Two electrons in a one-dimensional trap, between two solvable couplings

Two electrons in ℝ have H = ½(p₁² + p₂² + r₁² + r₂²) + V in oscillator units, with V = 11/r at distance r. In effective atomic units that is ω = 1/121. E is the lowest level with odd relative parity (a triplet) and an unexcited centre of mass.

Bounds are rounded outwards (lower ones down, upper ones up), and λ's fraction of the way between the solvable couplings is rounded down. Relative errors come from the printed numbers.

Write the state as f(r) times the free r exp(−r²/4). On f, H = 2 + K + V, and means ⟨…⟩ have the weight r² exp(−r²/2). Here Krᵏ = k rᵏ − k(k + 1) rᵏ⁻². With V = λ/r and ε = E − 2, f = Σcₖrᵏ needs k(k + 1)cₖ = λcₖ₋₁ + (k − 2 − ε)cₖ₋₂, with c₀ = 1.

To end at degree 5 the series needs ε = 5, and then c₁ = (1/2)λ, c₂ = −5/6 + (1/12)λ², c₃ = −(17/72)λ + (1/144)λ³, c₄ = 1/8 − (7/288)λ² + (1/2880)λ⁴, c₅ = (43/2160)λ − (11/8640)λ³ + (1/86400)λ⁵ and c₆ = −1/336 + (191/181440)λ² − (1/25920)λ⁴ + (1/3628800)λ⁶. The largest zero of c₆, λ ≈ 10.21769, gives the nodeless ground state f ≈ 1 + 5.109r + 7.867r² + 4.995r³ + 1.372r⁴ + 0.1343r⁵.

To end at degree 6 the series needs ε = 6, and then c₁ = (1/2)λ, c₂ = −1 + (1/12)λ², c₃ = −(7/24)λ + (1/144)λ³, c₄ = 1/5 − (1/32)λ² + (1/2880)λ⁴, c₅ = (43/1200)λ − (1/576)λ³ + (1/86400)λ⁵, c₆ = −1/105 + (59/25200)λ² − (1/17280)λ⁴ + (1/3628800)λ⁶ and c₇ = −(127/156800)λ + (137/1881600)λ³ − (1/806400)λ⁵ + (1/203212800)λ⁷. The largest zero of c₇, λ ≈ 13.08369, gives likewise f ≈ 1 + 6.542r + 13.27r² + 11.74r³ + 5.025r⁴ + 1.018r⁵ + 0.07780r⁶.

ε(λ) is concave, being a minimum of linear functions, and λ = 11 lies at least 0.27296 of the way from 10.21769 to 13.08369, so ε ≥ 5 + 0.27296 ≥ 5.2729. The two exact states, used as trial states, give the tangents 5 + 0.78231 × 0.363788 ≤ 5.2846 and 6 − 2.08369 × 0.335556 ≤ 5.3009, whose slopes are their means of 1/r. The chord can be rescaled. Give the first problem 0.73 of the relative kinetic energy and 0.717 of the trap, and the second the rest. They use 10.21769(0.73³ × 0.717)^¼ + 13.08369(0.27³ × 0.283)^¼ ≈ 10.9999 of λ, so ε ≥ (13/2)√(0.73 × 0.717) + (15/2)√(0.27 × 0.283) − 3/2 ≥ 5.2757.

At λ = 11 itself, take ε = 5.273, the best from a scan, and stop at degree 6, working with exact coefficients and rounding only for display:
f ≈ 1 + 5.5r + 9.2045r² + 6.479r³ + 2.0571r⁴ + 0.26339r⁵ + 0.0066324r⁶
(K + V − 5.273)f ≈ 0.001051r⁵ + 0.004822r⁶.
Both are positive, so Barta gives ε ≥ 5.273.
With 5.32 and degree 5:
f ≈ 1 + 5.5r + 9.1967r² + 6.4503r³ + 2.0210r⁴ + 0.24221r⁵
(K + V − 5.32)f ≈ −0.003373r⁴ − 0.07751r⁵.
Their signs differ everywhere, so the mean energy is lower and ε ≤ 5.32.

⟨Krᵏ⟩ = 0 and ⟨r⟩ = μ = 2√(2/π) ≈ 1.595769 give ⟨r²⟩ = 3, ⟨r³⟩ = 4μ, ⟨r⁴⟩ = 15, ⟨r⁵⟩ = 24μ, ⟨r⁶⟩ = 105, ⟨r⁷⟩ = 192μ and ⟨r⁸⟩ = 945, and so on. So Barta's unrounded f has ⟨f²⟩ ≈ 39177, mean 5.273 + 0.008173372 and variance 2.3192×10⁻⁵. The series ends at degree 7 with one change of sign at λ ≈ 10.85, where the second level is therefore at least 7, and it rises with λ, so Temple subtracts 2.3192×10⁻⁵/(7 − 5.281173372).

Against the estimate ε ≈ 5.28116033 from 14 powers:
method | ε | relative error
chord | ≥ 5.2729 | 0.16%
rescaled chord | ≥ 5.2757 | 0.10%
series of degree 6 | ≥ 5.273 | 0.15%
Temple | ≥ 5.28115987 | 8.7×10⁻⁶%
better tangent | ≤ 5.2846 | 0.065%
series of degree 5 | ≤ 5.32 | 0.74%
mean of Barta's f | ≤ 5.281174 | 0.00026%
Hence 7.28115987 ≤ E ≤ 7.281174.